Free energy of the spin-½ XY ferromagnet on the honeycomb lattice with third neighbours at T = 3

The infinite honeycomb lattice with third neighbours has sites A and B in each cell (x,y). The bonds are A–B, A–B(−1,0), A–B(0,−1), A–B(−1,−1), A–B(−1,1), A–B(1,−1) and their translates, where a bare letter means cell 0. Each site has Pauli matrices X, Y, Z, and H is the sum of −XᵢXⱼ − YᵢYⱼ over bonds. Bound f = −T ln tr e^(−H/T) per site.

Bounds are rounded outwards (lower ones down, upper ones up). Gaps and their scale Δ come from the printed numbers, and Δ is rounded up.

Cover the lattice with copies of a tile of N sites. The product of their Gibbs states gives Nf ≤ −T ln tr e^(−H_tile/T) + ⟨cut bonds⟩ (Gibbs–Bogoliubov). For a lower bound, put bonds related by H's symmetries in one class, and divide each coupling in the tile by the share of its class that the tiles keep. H is then the mean of that tiling's symmetric images, and as f is concave in H, Nf is at least the scaled tile's free energy.

The tile 1 = A, 2 = B has these levels, with Sᶻ = ΣZᵢ/2.
Sᶻ = 0: on ↑↓, ↓↑, [0, −2; −2, 0] gives −2, 2
Sᶻ = ±1: 0
The trace is e^(2/3) + 2 + e^(−2/3) ≈ 4.4612, and the cut bonds average zero, so f ≤ −2.2431. It lacks a class of bond, and so gives no lower bound.

The tile 1 = B(−1,0), 2 = A, 3 = B(−1,1), 4 = A(0,1), repeated by (1,0) and (0,2), has these levels.
Sᶻ = 0: on ↑↑↓↓, ↑↓↑↓, ↑↓↓↑, ↓↑↑↓, ↓↑↓↑, ↓↓↑↑, [0, −2, 0, 0, −2, 0; −2, 0, −2, −2, 0, −2; 0, −2, 0, 0, −2, 0; 0, −2, 0, 0, −2, 0; −2, 0, −2, −2, 0, −2; 0, −2, 0, 0, −2, 0] gives −4√2, 0 (×4), 4√2
Sᶻ = ±1: on ↑↑↑↓, ↑↑↓↑, ↑↓↑↑, ↓↑↑↑, [0, −2, 0, −2; −2, 0, −2, 0; 0, −2, 0, −2; −2, 0, −2, 0] gives −4, 0 (×2), 4
Sᶻ = ±2: 0
The trace is e^(1.8856) + 2e^(4/3) + 10 + 2e^(−4/3) + e^(−1.886) ≈ 24.857, so f ≤ −2.4098. Scaling 1–2, 2–3, 1–4, 3–4 by 3 makes the trace e^(5.657) + 2e^(4) + 10 + 2e^(−4) + e^(−5.66) ≈ 405.5, so f ≥ −4.5039.

The tile 1 = B(0,−1), 2 = A(1,−1), 3 = B(1,−1), 4 = A, 5 = B, 6 = A(1,0), repeated by (3,0) and (1,1), has these levels.
Sᶻ = 0: −4 − 2√13, −4 (×4), 4 − 2√13, −2 (×4), 2 (×4), −4 + 2√13, 4 (×4), 4 + 2√13
Sᶻ = ±1: −4√6, −2√3 (×4), 0 (×5), 2√3 (×4), 4√6
Sᶻ = ±2: on ↑↑↑↑↑↓, ↑↑↑↑↓↑, ↑↑↑↓↑↑, ↑↑↓↑↑↑, ↑↓↑↑↑↑, ↓↑↑↑↑↑, [0, −2, 0, −2, 0, −2; −2, 0, −2, 0, −2, 0; 0, −2, 0, −2, 0, −2; −2, 0, −2, 0, −2, 0; 0, −2, 0, −2, 0, −2; −2, 0, −2, 0, −2, 0] gives −6, 0 (×4), 6
Sᶻ = ±3: 0
The trace is e^(3.74) + 2e^(3.27) + 2e^(2) + 4e^(4/3) + 8e^(1.15) + … ≈ 186.77, so f ≤ −2.6149. Scaling 1–2, 2–3, 1–4, 4–5, 3–6, 5–6 by 3/2 and 3–4, 2–5, 1–6 by 3 makes the trace e^(7.712) + 2e^(6.633) + 2e^(4) + 4e^(3.32) + 2e^(3) + … ≈ 4124.2, so f ≥ −4.1624.

These are the bounds from the most compact tiles found, with times that leave out that search.
N | bonds kept | f ≥ | f ≤ | time
2 | 1 of 6 | – | −2.2431 | <0.01 s
4 | 4 of 12 | −4.5039 | −2.4098 | <0.01 s
6 | 9 of 18 | −4.1624 | −2.6149 | 0.02 s
10 | 17 of 30 | −3.9101 | −2.6825 | 0.2 s
12 | 21 of 36 | −3.8263 | −2.6935 | 3 s

Now order the sites by y, then x, then letter. Give each a shield, a few earlier sites, and let h be its bonds to earlier sites. By strong subadditivity, f is at least the mean over sites of ⟨h⟩ − T[S(site and shield) − S(shield)]. Each term alone is at least −T ln λmax(R), where R is e^(−h/T) traced over the site.
A has the earlier neighbours B(−1,0), B(1,−1), B(0,−1), B(−1,−1), and R has eigenvalues 2.000 (×2), 2.478 (×6), 2.957 (×3), 3.029 (×2), 4.686 (×2), 5.315. Its shield then grows by A(1,−1).
B has the earlier neighbours A, A(1,−1), and R has eigenvalues 2.000, 2.478 (×2), 2.957. Its shield then grows by B(−1,0), B(2,−1), B(1,−1).
So −(3/2) ln(5.315 × 2.957) gives f ≥ −4.14. The Markov entropy decomposition instead minimizes that mean over density matrices that agree wherever their images under H's symmetries overlap, with shields grown to k sites. Its gap to the best tiling's f ≤ −2.6935 is given relative to Δ = 1.42, the most that the best lower bound lets f lie below −T ln 2.
k | unknown averages | f ≥ | gap/Δ | time
2 | 59 | −3.7583 | 75% | 0.4 s
3 | 72 | −3.5974 | 64% | 0.2 s
4 | 120 | −3.5583 | 61% | 0.5 s
5 | 481 | −3.4937 | 56% | 3 s

These are some uncertified averages in the density matrices that attain those bounds, with a dash where none of them holds the sites.
average | k = 2 | k = 3 | k = 5
⟨XX⟩ on A, B | 0.481 | 0.486 | 0.473
⟨XX⟩ on A, B(−1,−1) | 0.481 | 0.491 | 0.481
⟨XX⟩ on B(−1,0), B(1,−1) | 0.552 | 0.535 | 0.424
⟨XX⟩ on B(−1,0), B(0,−1) | 0.555 | 0.469 | 0.425
⟨XX⟩ on B(1,−1), B(−1,−1) | 0.552 | 0.552 | 0.572
⟨XX⟩ on A(1,−1), B(−1,0) | – | 0.583 | 0.492

With translations as the only lattice symmetry, k = 4 gives −3.6145. For comparison, the high-temperature series −T ln 2 − 3T⁻¹ − (7/2)T⁻³ is no bound. It is set beside the bounds on f here.
T | k = 4 ≥ | tiles ≤ | series
12 | −8.623 | −8.464 | −8.570
6 | −4.839 | −4.456 | −4.675
3 | −3.559 | −2.693 | −3.209
3/2 | −3.430 | −2.162 | −4.077
3/4 | −3.494 | −2.052 | −12.816